Rydberg blockade on an 8×5 array, at detuning Δ = 0

40 atoms sit on a square grid of spacing 1:
  1  2  3  4  5
  6  7  8  9 10
 11 12 13 14 15
 16 17 18 19 20
 21 22 23 24 25
 26 27 28 29 30
 31 32 33 34 35
 36 37 38 39 40
A radius of 2.1 blockades 177 pairs. No such pair may be doubly excited. In units of half the Rabi frequency, H = −Σ σˣᵢ − Δk on the allowed configurations, where k counts excited atoms and Δ = 0. Bound the lowest energy E₀.

Bounds, including those on Hψ/ψ, ⟨k⟩ and the cliques' levels, are rounded outwards (lower ones down, upper ones up). Widths come from the printed bounds.

Keeping the blockade only inside the cliques {1,2,3,7}, {4,5,9,10}, {6,11,16}, {8,12,13,14,18}, {15,19,20,25}, {17,21,22,23,27}, {24,28,29,30,34}, {26,31,32,36}, {33,37,38,39}, {35,40} enlarges the space, which can only lower the energy. Each clique is then a superatom whose drive grows as √size, with lowest level −√5 > −2.237, −√4 = −2, −√3 > −1.733 and −√2 > −1.415, so E₀ ≥ −3×2.237 − 5×2 − 1.733 − 1.415 = −19.859.

Off-diagonal elements are ≤ 0, so E₀ ≥ min Hψ/ψ for any ψ > 0 (Barta). The N(k) configurations with k excitations leave at most F(k) atoms free to be excited. Take ψ = 0.47ᵏ. Then Hψ/ψ (last column) is lowest for an excited set that leaves the most free:
k | N | such a set | F | −k/0.47 − 0.47F ≥
0 | 1 | {} | 40 | −18.8
1 | 40 | {1} | 34 | −18.11
2 | 603 | {1,5} | 29 | −17.89
3 | 4380 | {1,5,8} | 24 | −17.67
4 | 16,327 | {1,5,8,16} | 19 | −17.45
5 | 30,850 | {1,5,8,16,20} | 14 | −17.22
6 | 27,478 | {1,4,12,15,21,36} | 9 | −17
7 | 9938 | {1,4,12,21,33,36,40} | 5 | −17.25
8 | 1076 | {1,4,12,15,21,24,33,36} | 1 | −17.5
9 | 6 | {1,4,12,15,21,24,33,36,40} | 0 | −19.15
So this ψ gives E₀ ≥ −19.15. From above, ψ = 0.4ᵏ weights the rows by N×0.16ᵏ, mostly k = 0 (1.8%), k = 1 (11.6%), k = 2 (28.0%), k = 3 (32.5%), k = 4 (19.4%) and k = 5 (5.9%). The unrounded weights give ⟨k⟩ ≥ 2.772, so E₀ ≤ −(2/0.4)⟨k⟩ ≤ −13.86.

Now let ψ be any function of k. Barta gives E₀ ≥ −17.46 if every ratio r(k) = ψ(k+1)/ψ(k) has F(k)r(k) ≤ 17.46 − k/r(k−1). Rounding each down:
  r(0) = 17.46/40 → 0.4365
  r(1) = (17.46 − 1/0.4365)/34 → 0.4461
  r(2) = (17.46 − 2/0.4461)/29 → 0.4474
  r(3) = (17.46 − 3/0.4474)/24 → 0.4481
  r(4) = (17.46 − 4/0.4481)/19 → 0.4491
  r(5) = (17.46 − 5/0.4491)/14 → 0.4519
  r(6) = (17.46 − 6/0.4519)/9 → 0.4647
  r(7) = (17.46 − 7/0.4647)/5 → 0.4793
  r(8) = (17.46 − 8/0.4793)/1 → 0.7689
and finally 17.46 − 9/0.7689 ≈ 5.8 ≥ 0. This is a tridiagonal eigenproblem with squared off-diagonals (k+1)F(k) = 40, 68, 87, 96, 95, 84, 63, 40, 9. Rayleigh's upper bound replaces F(k) by its mean (k+1)N(k+1)/N(k), giving 40, 2²×603/40 ≈ 60.3, 3²×4380/603 ≈ 65.4, 4²×16327/4380 ≈ 59.6, 5²×30850/16327 ≈ 47.2, 6²×27478/30850 ≈ 32.1, 7²×9938/27478 ≈ 17.7, 8²×1076/9938 ≈ 6.93, 9²×6/1076 ≈ 0.452.

Or each excited atom brings its own factor:
atoms | neighbours | factor | true occupation ≈
1, 5, 36, 40 | 1: {2,3,6,7,11} | 0.58 | 0.16
2, 4, 37, 39 | 2: {1,3,4,6,7,8,12} | 0.51 | 0.09
6, 10, 31, 35 | 6: {1,2,7,8,11,12,16} | 0.45 | 0.08
3, 38 | 3: {1,2,4,5,7,8,9,13} | 0.46 | 0.06
11, 15, 26, 30 | 11: {1,6,7,12,13,16,17,21} | 0.45 | 0.07
16, 20, 21, 25 | 16: {6,11,12,17,18,21,22,26} | 0.53 | 0.09
7, 9, 32, 34 | 7: {1,2,3,6,8,9,11,12,13,17} | 0.35 | 0.04
8, 33 | 8: {2,3,4,6,7,9,10,12,13,14,18} | 0.49 | 0.05
12, 14, 27, 29 | 12: {2,6,7,8,11,13,14,16,17,18,22} | 0.41 | 0.05
17, 19, 22, 24 | 17: {7,11,12,13,16,18,19,21,22,23,27} | 0.4 | 0.05
13, 28 | 13: {3,7,8,9,11,12,14,15,17,18,19,23} | 0.35 | 0.06
18, 23 | 18: {8,12,13,14,16,17,19,20,22,23,24,28} | 0.43 | 0.05
Of the 90,699 configurations, none is worse than the first of these three:
  {2,9,11,20,23,26,34,37} excited, none free: −2/0.51 − 2/0.35 − 2/0.45 − 1/0.53 − 1/0.43 ≥ −18.293
  {2,9,11,18,25,27,34,36} excited, none free: −1/0.51 − 2/0.35 − 1/0.45 − 1/0.43 − 1/0.53 − 1/0.41 − 1/0.58 ≥ −18.273
  {3,6,14,17,25,26,34,37} excited, none free: −1/0.46 − 2/0.45 − 1/0.41 − 1/0.4 − 1/0.53 − 1/0.35 − 1/0.51 ≥ −18.263
So E₀ ≥ −18.293, against −19.15 with one factor.

Barta's and Rayleigh's bounds, each optimized separately, with parameters counted after symmetry and widths relative to the 14.129 that driving provably gains:
  ψ(k), from the two tridiagonal eigenvalues (9 parameters): [−17.4585, −13.8940], 25%
  a factor per excited atom (12 parameters, 0.3 s): [−18.2134, −14.0392], 30%
  × a function of k (20 parameters, 0.8 s): [−16.5055, −14.0596], 17%
  × a factor per free atom (32 parameters, 1 s): [−14.5780, −14.1239], 3.2%
  × pair factors at distance 2 in the blockade graph (103 parameters, 18 s): [−14.3258, −14.1254], 1.4%
  eigenvector (all 90,699 configurations, 0.3 s): [−14.1291, −14.1290]

Eigenvectors also give E₀ ≥ −13.4281 at Δ = −0.25 and −14.8857 at 0.25. By concavity in Δ, the ground state's ⟨k⟩ lies between 4(14.129 − 13.4281) = 2.8036 and 4(14.8857 − 14.129) = 3.0268.